Is there a complete gap above band 2 of a hexagonal lattice with space group P3̄1c?

An atom in the infinite continuum has H = −∇² + V with

V = 2 [sin x − sin y − sin(x − y)] sin z + [cos(2x − y + 2z) + cos(x − 2y − 2z) + cos(x + y − 2z)].

The coordinates are the phases bᵢ·r of the cell's reciprocal basis, so ∇² = ∂x² + ∂x∂y + ∂y² + 0.5∂z², with energies in units of ħ²b₁²/2m. Reciprocal vectors G = (h, j, l) have integer entries, and |G|² = h² + hj + j² + 0.5l². Bound Δ = min E₃(k) − max E₂(k), over the whole Brillouin zone of the primitive cell. Γ is the point k = 0.

Bounds are rounded outwards (lower ones down, upper ones up), and squared distances are rounded up. Percentages and bounds on Δ come from the printed numbers, unless marked “before rounding” or “by slope”.

Term by term V ≥ −(2×3 + 1×3) = −9, and subdividing the cell proves V ≥ v = −8.2. Treated as separate oscillators (uncertified), the wells give Δ ≈ 3.3.

well at (in units of π) | per primitive cell | V | curvatures κ | quanta √(2κ) | lowest level
(4/3, 2/3, 1/2) | 2 | −8.20 | 7.10, 7.10, 8.60 | 3.77, 3.77, 4.15 | −2.36
(0.77, 0.63, 0.20) | 12 | −3.31 | 1.16, 5.21, 7.28 | 1.52, 3.23, 3.82 | 0.98
(0, 0, 1/2) | 2 | −3.00 | 4.50, 4.50, 6.00 | 3.00, 3.00, 3.46 | 1.73
(2/3, 4/3, 1/2) | 2 | 2.20 | 1.90, 1.90, 3.40 | 1.95, 1.95, 2.61 | 5.46

Symmetry and time reversal leave 1/12 of the zone, a polyhedron with corners A = (0, 0, 1/2), A′ = (0, 0, −1/2), L = (1/2, 0, 1/2), L′ = (1/2, 0, −1/2), H = (1/3, 1/3, 1/2) and H′ = (1/3, 1/3, −1/2), where |k|² ≤ 11/24. Plane waves up to a cutoff give upper bounds. On the rest H(k) ≥ d(G) = (|G| − |k|max)² − 8.2. If every d exceeds −0.5, subtracting Σ V|G⟩⟨G|V/(d + 0.5) over them (Schur) gives a lower matrix, whose levels below −0.5 are lower bounds at every k. Where a coarse search puts the edges, the two matrices give:

G² up to | waves | least d | E₂ at H | E₃ at K = (1/3, 1/3, 0)
2 | 23 | (√3 − 0.677)² − 8.2 ≈ −7.1 | ≤ −1.20, no lower bound | ≤ 0.21, no lower bound
4.5 | 73 | (√5 − 0.677)² − 8.2 ≈ −5.8 | ≤ −2.28, no lower bound | ≤ −0.28, no lower bound
7.5 | 157 | (√8 − 0.677)² − 8.2 ≈ −3.6 | ≤ −2.90, no lower bound | ≤ −0.50, no lower bound
11.5 | 273 | (√12 − 0.677)² − 8.2 ≈ −0.4 | [−27.01, −3.07] | [−23.31, −0.65]
16 | 443 | (√16.5 − 0.677)² − 8.2 ≈ 3.3 | [−3.180, −3.131] | [−0.748, −0.698]

With 443 waves, the symmetry points and corners show that Δ ≤ −0.69 + 3.17 = 2.48:

k | levels for V = 0 | lower bands, roughly | E₂ | E₃
Γ | 0, 1/2 (×2) | −3.1 | [−3.17, −3.13] | [−0.68, −0.63]
A | 1/8 (×2), 9/8 (×14) | −3.1 | [−3.18, −3.13] | [−0.67, −0.61]
M = (1/2, 0, 0) | 1/4 (×2), 3/4 (×6) | −3.1 | [−3.18, −3.13] | [−0.74, −0.68]
K = (1/3, 1/3, 0) | 1/3 (×3) | −3.1 | [−3.18, −3.13] | [−0.75, −0.69]
L | 3/8 (×4) | −3.1 | [−3.18, −3.13] | [−0.72, −0.66]
H | 11/24 (×6) | −3.1 | [−3.18, −3.13] | [−0.71, −0.64]

In between, use that H(k) − |k|² is affine in k. Cut the domain into eight cells and freeze the two lowest states of each centre. Their top Ritz value is at least E₂ and convex in k, so the corners prove E₂ ≤ −2.92:

corners (worst 6 cells) | top Ritz value there
(1/6, 1/6, 0), L, H, H′ | −3.09, −3.02, −3.04, −2.92
(1/6, 1/6, 0), L, L′, H′ | −3.09, −2.92, −3.04, −3.02
(1/4, 0, 0), L, L′, (1/6, 1/6, 0) | −3.12, −2.99, −2.99, −3.11
A, A′, (1/4, 0, 0), (1/6, 1/6, 0) | −2.99, −2.99, −3.12, −3.11
(1/6, 1/6, 0), A′, L′, H′ | −3.06, −3.02, −3.07, −3.05
A, L, H, (1/6, 1/6, 0) | −3.02, −3.07, −3.05, −3.06

For E₃, cut the domain afresh, and in each cell add to the lower matrix a large multiple of the projector on the centre's two lowest states. That has rank two, so the least eigenvalue μ is still at most E₃. For any point c, μ − |k − c|² is concave in k, so its least value at the corners bounds the whole cell. With rounded entries this gives E₃ ≥ −0.93:

corners (worst 6 cells) | μ there | c | squared distance to c | least difference
(1/6, 1/6, 0), L, L′, H′ | −0.74, −0.79, −0.75, −0.77 | (0.42, 0.16, 0.02) | 0.07, 0.14, 0.16, 0.16 | −0.93
(1/6, 1/6, 0), L, H, H′ | −0.74, −0.75, −0.75, −0.79 | (0.41, 0.18, −0.03) | 0.07, 0.17, 0.16, 0.13 | −0.92
(1/4, 0, 0), L, L′, (1/6, 1/6, 0) | −0.72, −0.78, −0.78, −0.73 | (0.5, 0, 0) | 0.07, 0.13, 0.13, 0.09 | −0.91
A, L, H, (1/6, 1/6, 0) | −0.77, −0.76, −0.78, −0.72 | (0.17, 0.17, 0.5) | 0.09, 0.09, 0.09, 0.13 | −0.87
(1/6, 1/6, 0), A′, L′, H′ | −0.72, −0.77, −0.76, −0.77 | (0.17, 0.17, −0.5) | 0.13, 0.09, 0.09, 0.09 | −0.86
(1/4, 0, 0), A′, L′, (1/6, 1/6, 0) | −0.71, −0.74, −0.80, −0.72 | (0.3, 0.02, −0.44) | 0.11, 0.10, 0.04, 0.12 | −0.84

Conversely, E₂ ≥ −3.17 at Γ and E₃ ≤ −0.698 at K = (1/3, 1/3, 0), so Δ ≤ 2.472. The slack is the distance to that, as a share of its size. Now bisect the worst cell repeatedly, each half keeping its parent's bound if that is better. Here the corner values and distances aren't rounded. For comparison, the last column uses only that √(E + 8.2) has slope at most 1 in k, with at least as many cells.

cells | max E₂ ≤ | min E₃ ≥ | Δ ≥ | slack | time | Δ ≥, by slope
3 + 3 | −2.79 | −1.05 | 1.74 | 30% | 0.5 s | −3.46
8 + 8 | −2.92 | −0.92 | 2.00 | 19% | 1.4 s | −2.18
40 + 40 | −3.07 | −0.78 | 2.29 | 7.4% | 7.7 s | −0.14
200 + 40 | −3.11 | −0.78 | 2.33 | 5.7% | 13 s | 1.02

So 2.33 ≤ Δ ≤ 2.472, and the gap is complete. Before rounding, the cutoff's uncertainty in the two levels behind the upper bound makes up 59% of this interval. The cells that could still hold the edges are too spread out to locate them. The oscillator estimate is about 1.3 to 1.4 times the gap.

The same proof at other depths gives:

V scaled by | max E₂ | min E₃ | Δ
0.25 | [0.10, 0.12] | [0.27, 0.29] | [0.15, 0.19]
0.5 | [−0.79, −0.76] | [0.13, 0.15] | [0.89, 0.94]
0.75 | [−1.91, −1.87] | [−0.18, −0.15] | [1.69, 1.76]
1 | [−3.17, −3.11] | [−0.78, −0.698] | [2.33, 2.472]